Order of two Bloch levels at Y in an orthorhombic lattice with space group Pmna

A particle in the infinite continuum has H = −∇² + V, with

V = −0.4 C₁ + 0.4 C₂ − 0.5 C₃
C₁ = cos x cos z
C₂ = cos y
C₃ = cos x sin y sin 2z

The coordinates are the phases bᵢ·r of the cell's reciprocal basis, so ∇² = ∂x² + 1.5∂y² + 0.5∂z², with energies in units of ħ²b₁²/2m. Reciprocal vectors G = (h, j, l) have integer entries, and |G|² = h² + 1.5j² + 0.5l².

At Bloch vector k = (0, 1/2, 0), sector A is even under (x, y, z) → (−x, y, z), and odd under (x + π, −y, z + π) and (−x, −y, −z). Sector B is even under (−x, y, z), (x + π, −y, z + π) and (−x + π, y, −z + π). Bound their lowest levels, E_A and E_B, and Δ = E_B − E_A.

Bounds are rounded outwards (lower ones down, upper ones up), and each term in a sum's upper bound is rounded up. Percentages, and bounds on Δ for this V, come from the printed numbers.

Term by term V ≥ −(0.4×1 + 0.4×1 + 0.5×1) = −1.3, and subdividing the cell proves V ≥ v = −0.946.

Sector A has symmetrized waves of kinetic energy 0.375, 0.875, 1.875, …, of which five are needed.

function | kinetic energy t | mean square
f₁ = sin(y/2) | 0.375 | 1/2
f₂ = cos x sin(y/2) cos z | 1.875 | 1/8
f₃ = cos x cos(y/2) sin 2z | 3.375 | 1/8
f₄ = sin(3y/2) | 3.375 | 1/2
f₅ = cos x cos(3y/2) sin 2z | 6.375 | 1/8

C₁f₁ = f₂
C₂f₁ = −(1/2) f₁ + (1/2) f₄
C₃f₁ = (1/2) f₃ − (1/2) f₅
Vf₁ = −0.2 f₁ − 0.4 f₂ − 0.25 f₃ + 0.2 f₄ + 0.25 f₅

So f₁ has energy θ = 0.375 − 0.2 = 0.175, and squared couplings (after normalization) w₂ = 0.4²/4 = 0.04, w₃ = 0.25²/4 = 0.015625, w₄ = 0.2² = 0.04 and w₅ = 0.25²/4 = 0.015625. Orthogonal to f₁, H ≥ t + v ≥ 0.875 − 0.946 = −0.071. By the Schur complement, any E below −0.071 with Σ w/(t + v − E) ≤ θ − E is a lower bound. At E = −0.08 the sum is 0.04/1.009 + 0.055625/2.509 + 0.015625/5.509 ≤ 0.040 + 0.023 + 0.003 = 0.066, and θ − E = 0.255, so E_A ≥ −0.08. Temple's inequality gives nothing from f₁, since −0.071, the bound on the sector's second level, doesn't exceed θ. V averages −0.2 in f₂, so f₁ + u f₂ has energy (0.175 − 0.2 u + 0.41875 u²)/(1 + 0.25 u²), and u = 0.26 gives E_A ≤ 0.15.

Sector B starts at t = 0.375, 0.875, 1.875, …, of which five are needed.

function | t | mean square
g₁ = cos(y/2) | 0.375 | 1/2
g₂ = cos x cos(y/2) cos z | 1.875 | 1/8
g₃ = cos x sin(y/2) sin 2z | 3.375 | 1/8
g₄ = cos(3y/2) | 3.375 | 1/2
g₅ = cos x sin(3y/2) sin 2z | 6.375 | 1/8

C₁g₁ = g₂
C₂g₁ = (1/2) g₁ + (1/2) g₄
C₃g₁ = (1/2) g₃ + (1/2) g₅
Vg₁ = 0.2 g₁ − 0.4 g₂ − 0.25 g₃ + 0.2 g₄ − 0.25 g₅

Here θ = 0.375 + 0.2 = 0.575, and w₂ = 0.4²/4 = 0.04, w₃ = 0.25²/4 = 0.015625, w₄ = 0.2² = 0.04 and w₅ = 0.25²/4 = 0.015625. E must stay below 0.875 − 0.946 = −0.071. At E = −0.08 the sum is 0.04/1.009 + 0.055625/2.509 + 0.015625/5.509 ≤ 0.040 + 0.023 + 0.003 = 0.066, and θ − E = 0.655, so E_B ≥ −0.08. Temple fails, as −0.071 ≤ θ. V averages 0.2 in g₂, so g₁ + u g₂ has energy (0.575 − 0.2 u + 0.51875 u²)/(1 + 0.25 u²), and u = 0.26 gives E_B ≤ 0.55.

So far −0.23 ≤ Δ ≤ 0.63, which leaves the order open. Now let P project on a sector's n functions of least kinetic energy, listed above or not. Ritz's upper bound ignores the rest. Schur's lower bound keeps the couplings to them, but lowers V to −0.946 among them. Aronszajn's lowers W = V + 0.946 ≥ 0 to WP(PWP)⁻¹PW, and also bounds the second level, which Temple's inequality needs.

sector | n | Ritz (upper) | Schur | Aronszajn | Temple | (upper − best lower)/splitting | time
A | 1 | 0.18 | −0.08 | −0.08 | no bound | 66% | 3 ms
A | 3 | 0.149 | 0.121 | 0.122 | 0.065 | 6.9% | 3 ms
A | 7 | 0.1323 | 0.1282 | 0.1283 | 0.1098 | 1.0% | 3 ms
A | 16 | 0.12894 | 0.12882 | 0.12882 | 0.12795 | 0.030% | 3 ms
A | 36 | 0.1288400 | 0.1288387 | 0.1288387 | 0.1288195 | 0.00033% | 5 ms
B | 1 | 0.58 | −0.08 | −0.08 | no bound | 168% | 3 ms
B | 3 | 0.548 | 0.512 | 0.514 | −0.265 | 8.6% | 3 ms
B | 7 | 0.5256 | 0.5216 | 0.5217 | 0.3819 | 0.99% | 3 ms
B | 16 | 0.52247 | 0.52230 | 0.52230 | 0.51250 | 0.043% | 3 ms
B | 36 | 0.5223253 | 0.5223231 | 0.5223231 | 0.5220911 | 0.00056% | 5 ms

Hence 0.3934831 ≤ Δ ≤ 0.3934866, and A is lower. Among all the levels at this k (uncertified), E_A is band 1 and E_B is band 2.

First-order perturbation theory gives Δ = 0.4. Second order gives 0.175 − 0.04/1.5 − 0.055625/3 − 0.015625/6 ≈ 0.1272 for A, which is provably too low, by about 0.42% of |Δ|. For B it gives 0.575 − 0.04/1.5 − 0.055625/3 − 0.015625/6 ≈ 0.5272, which is provably too high, by about 1.2% of |Δ|.

With λV in place of V, second order predicts Δ ≈ 0.4 λ.

λ | predicted | certified Δ
−1 | −0.400 | [−0.394, −0.393]
0.25 | 0.100 | [0.0999, 0.1000]
0.5 | 0.200 | [0.199, 0.200]
1 | 0.400 | [0.393, 0.394]
2 | 0.800 | [0.546, 0.547]
4 | 1.60 | [0.686, 0.687]